Certifying the spin gap of a C₁₂H₁₂ dianion with one pentagon in the Hubbard model

The neutral parent is C₁₂H₁₂, with the SMILES [CH2]C(=C)C=CC([CH2])=C1C=CC=C1. Its 12 carbons, numbered in that order, have one π orbital each, and the 12 bonds are 1–2–3, 4–5–6–7, 8–9–10–11–12, 2–4, 6–8 and 8–12. The Hamiltonian is H = −t Σ hᵢⱼ + U Σ nᵢ↑nᵢ↓, where hᵢⱼ = Σσ (c†ᵢσ cⱼσ + h.c.) hops along a bond. Here t = 1 and U = 4, so energies are in units of t.

For 14 π electrons in this finite lattice model, E(S) is the lowest energy with total spin S. Which spin lies lowest, and by how much?

Bounds are rounded outwards (lower ones down, upper ones up). Gaps and ratios come from the rounded numbers.

The Hückel levels are −2.245, −1.883, −1.483, −0.696, −0.618, −0.374, 0, 0.523, 1.210, 1.618, 1.805 and 2.143, so 14 free electrons close a shell below a gap of 0.523. Atom by atom, the frontier orbitals are (0.71, 0, −0.71, 0, 0, 0, 0, 0, 0, 0, 0, 0) at 0 and (0.28, −0.15, 0.28, −0.49, 0.40, 0.28, −0.53, −0.02, −0.13, 0.09, 0.09, −0.13) at 0.523. The table has the first four of the six possible spins.

S | multiplets | free electrons | E(S) ≤ (Lanczos vector)
0 | 169,884 | −14.60 | −1.0091
1 | 283,140 | −14.08 | −1.0033
2 | 141,570 | −12.49 | −0.1978
3 | 30,030 | −10.26 | 1.0147

The trial states suggest Δ = E(1) − E(0) ≈ 0.0058, but a positive lower bound on Δ needs a lower bound on E(1) above −1.0091. We minimize ⟨H⟩ over moments for which ⟨A†B⟩ is a positive semidefinite matrix, and verify the dual solution in interval arithmetic. The sector enters as ⟨A†Z⟩ = 0 for Z = Σnᵢ − 14 and the total Sᶻ − S and S⁺, which annihilate a multiplet's top state. Moments are averaged over the four permutations of the atoms that preserve H. Rung 0 draws A and B from 1, cᵢσ, nᵢ, nᵢ↑nᵢ↓, cᵢ↑cᵢ↓ and the spins Sᵢ, and each later rung adds a family, all together with adjoints, spin-rotated images and i ↔ j.

rung | added | moments | seconds | E(0) ≥ | E(1) ≥ | Δ ≥ | Δ ≤
0 | – | 295 and 538 | 0.5 | −6.5990 | −6.0762 | −5.0671 | 5.5957
1 | nᵢ↓cᵢ↑ on the 12 atoms | 412 and 772 | 1.1 | −2.2348 | −2.0297 | −1.0206 | 1.2315
2 | Sᶻᵢcⱼ↑ + S⁻ᵢcⱼ↓ on the 12 bonds | 810 and 1597 | 5.2 | −1.5578 | −1.4300 | −0.4209 | 0.5545
3 | Sᶻᵢcₖ↑ + S⁻ᵢcₖ↓ on the 15 pairs i, k two bonds apart | 1578 and 3295 | 28 | −1.4072 | −1.3066 | −0.2975 | 0.4039
4 | c†ᵢσ cⱼσ′ and cᵢσ cⱼσ′ on the 12 bonds | 1972 and 4326 | 54 | −1.3951 | −1.2884 | −0.2793 | 0.3918

No rung proves Δ > 0: the last leaves 0.2851 between the bounds on E(1), which is 49 times the expected gap. The differences of each rung's two lower bounds, 0.2051, 0.1278, 0.1006 and 0.1067 from rung 1 on, are only estimates. At rung 2, a rotation-invariant mixture with only ⟨S²⟩ ≥ 2 has 810 moments and gives E(1) ≥ −1.5582, a loss of 0.1282. Keeping Sᶻ = 1 but dropping the condition on S⁺ gives −1.4300, with no loss at these digits.

Some uncertified moments at rung 4, beside the symmetry-averaged trial states', are:

moment | S = 0, optimum | S = 0, trial | S = 1, optimum | S = 1, trial
⟨Sᶻ₁⟩ | 0.000 | 0.000 | 0.318 | 0.358
⟨Sᶻ₂⟩ | 0.000 | 0.000 | −0.040 | −0.078
⟨Sᶻ₄⟩ | 0.000 | 0.000 | 0.076 | 0.093
⟨Sᶻ₅⟩ | 0.000 | 0.000 | 0.088 | 0.098
⟨Sᶻ₆⟩ | 0.000 | 0.000 | −0.015 | −0.047
⟨Sᶻ₇⟩ | 0.000 | 0.000 | 0.209 | 0.225
⟨Sᶻ₈⟩ | 0.000 | 0.000 | 0.007 | 0.004
⟨Sᶻ₉⟩ | 0.000 | 0.000 | 0.013 | −0.004
⟨h₁₂⟩ | 0.979 | 0.995 | 0.909 | 0.902
⟨h₂₄⟩ | 0.867 | 0.816 | 0.958 | 0.950
⟨h₄₅⟩ | 1.140 | 1.260 | 1.073 | 1.076
⟨h₅₆⟩ | 0.926 | 0.730 | 0.955 | 0.952
⟨h₆₇⟩ | 1.104 | 1.233 | 1.064 | 1.111
⟨h₆₈⟩ | 0.731 | 0.679 | 0.729 | 0.648
⟨h₈₉⟩ | 1.032 | 1.044 | 1.030 | 1.063
⟨h₉,₁₀⟩ | 1.126 | 1.161 | 1.119 | 1.140
electrons per orbital at −0.618 | 1.863 | 1.874 | 1.861 | 1.887
electrons per orbital at −0.374 | 1.775 | 1.743 | 1.742 | 1.815
electrons per orbital at 0.000 | 1.254 | 1.683 | 1.044 | 1.000
electrons per orbital at 0.523 | 0.725 | 0.453 | 0.929 | 1.042

For other values of U the first rungs give these lower bounds on Δ.

U | E(0) ≤ | E(1) ≤ | difference | rung 1 | rung 2
1 | −10.648 | −10.355 | 0.293 | 0.157 | 0.235
2 | −7.109 | −6.966 | 0.143 | −0.282 | −0.035
8 | 9.020 | 8.980 | −0.040 | −1.823 | −0.755
16 | 26.378 | 26.348 | −0.030 | −2.351 | −0.951